Closed-walk bounds for the Γ-matrix Kitaev model on a five-coordinated tetragonal net, K = (3, 2, 2)

Spins 3/2, each with five anticommuting Hermitian matrices Γ that square to 1, sit on an infinite five-coordinated tetragonal net. Its 3D cell has eight sites (A1 to A8), and A1(0,0,1) is A1 shifted by (0,0,1) cells. Each cell's 20 bonds form three symmetry classes:
class 1, K₁ = 3: A1–A1(0,0,1), A2–A2(0,0,1), A3–A3(0,0,1), A4–A4(0,0,1), A5–A5(0,0,1), A6–A6(0,0,1), A7–A7(0,0,1), A8–A8(0,0,1) (making chains)
class 2, K₂ = 2: A1–A4, A2–A5(−1,0,−1), A3–A6(0,1,−1), A7–A8(1,−1,0) (making dimers)
class 3, K₃ = 2: A1–A2, A1–A3, A2–A8, A3–A8, A4–A5, A4–A6, A5–A7, A6–A7 (making squares)
A site uses a different Γ for each of its bonds in H = Σ K ΓᵢΓⱼ. Bound the ground-state energy per site, e, without assuming a flux sector.

Bounds are rounded outwards (lower ones down, upper ones up), and any percentage after “over” down. Gaps come from the printed bounds.

Kitaev's mapping turns H into free Majorana fermions with conserved bond signs uᵢⱼ = −uⱼᵢ = ±1. For the best signs, e = −⟨|ε|⟩/2, averaged over the eigenvalues ε of Mᵢⱼ = iKuᵢⱼ. Row sums show |ε| ≤ 12. The moments μₙ = ⟨εⁿ⟩ count closed walks, and odd loops cancel against their reverses. Let w₁, w₂, w₃ be the mean product of iu around these loops, from −1 (π flux) to 1:
w₁: A1–A2–A2(0,0,1)–A1(0,0,1), eight squares a cell
w₂: A1–A4–A4(0,0,1)–A1(0,0,1), four squares a cell
w₃: A1–A2–A8–A3, two squares a cell
With ΣK² = 30 at A1,
  μ₂ = 30
  μ₄ = 1590 + 288w₁ + 144w₂ + 32w₃
  μ₆ = 100500 + 40608w₁ + 20304w₂ + 4992w₃ + 16200v
where −1 ≤ v ≤ 1 averages the 60 further loops a cell that 6 steps can trace.

Cauchy–Schwarz gives e ≥ −√μ₂/2 ≥ −2.7387. An even polynomial that touches t = |ε| from above at 5 and 7 uses more:
  219275 + 19371t² − 183t⁴ + t⁶ − 120960t = (t − 5)²(t − 7)²(179 + 24t + t²) ≥ 0.
Averaging gives 120960⟨|ε|⟩ ≤ 609935 − 12096w₁ − 6048w₂ − 864w₃ + 16200v, which is at most 645143, at w₁ = −1, w₂ = −1, w₃ = −1 and v = 1. So e ≥ −645143/241920 > −2.6668.

For a trial sector, take u = 1 along each bond as listed, but −1 on A2–A2(0,0,1), A3–A3(0,0,1), A4–A4(0,0,1), A7–A7(0,0,1), A2–A8 and A6–A7, repeated in every cell. Then w₁ = −1, w₂ = −1 and w₃ = −1, and this sector has μ₄ = 1126 and μ₆ = 47340. Hölder's inequality gives e ≤ −√(μ₂³/μ₄)/2 ≤ −2.4484, and polynomials under |ε| of degree 8 and 32 give −2.5824 and −2.6281. An uncertified band sum is −2.6286.

Any even polynomial above |ε| on [0, 12] bounds e from below once every loop is given its worst flux. A linear program picks one of each degree, and Sturm's theorem checks it. The last two columns describe the uncertified optimum, and like the gap they use the loop relations.
degree | loop types | e ≥ | with loop relations | relative gap to −2.6281 | touches at t | w₁, w₂, w₃
2 | 0 | −2.7387 | −2.7387 | 4.2% | 5.5 | –
4 | 3 | −2.7039 | −2.7039 | 2.9% | 5.3, 12.0 | −1, −1, −1
6 | 9 | −2.6653 | −2.6449 | 0.64% | 3.9, 6.7 | −1, −1, −1
8 | 39 | −2.6653 | −2.6419 | 0.53% | 3.7, 6.6, 12.0 | −1, −1, −1
10 | 252 | −2.6653 | −2.6346 | 0.25% | 3.3, 6.1, 8.1 | −0.99, −0.99, −0.99
The 7412 loop relations at degree 10 are among the linear inequalities that follow when two loops' signs fix that of a third.

The best lower bound is the table's entry for degree 10 with loop relations, from a separate polynomial that isn't printed. So −2.6346 ≤ e ≤ −2.6281. At degree 10 with the loop relations, w₁ ≥ −0.91 would force e ≥ −2.6274, so over 95% of those squares have π flux; and w₂ ≥ −0.85 would force e ≥ −2.6277, so over 92% of those squares have π flux; and w₃ ≥ −0.57 would force e ≥ −2.6280, so over 78% of those squares have π flux.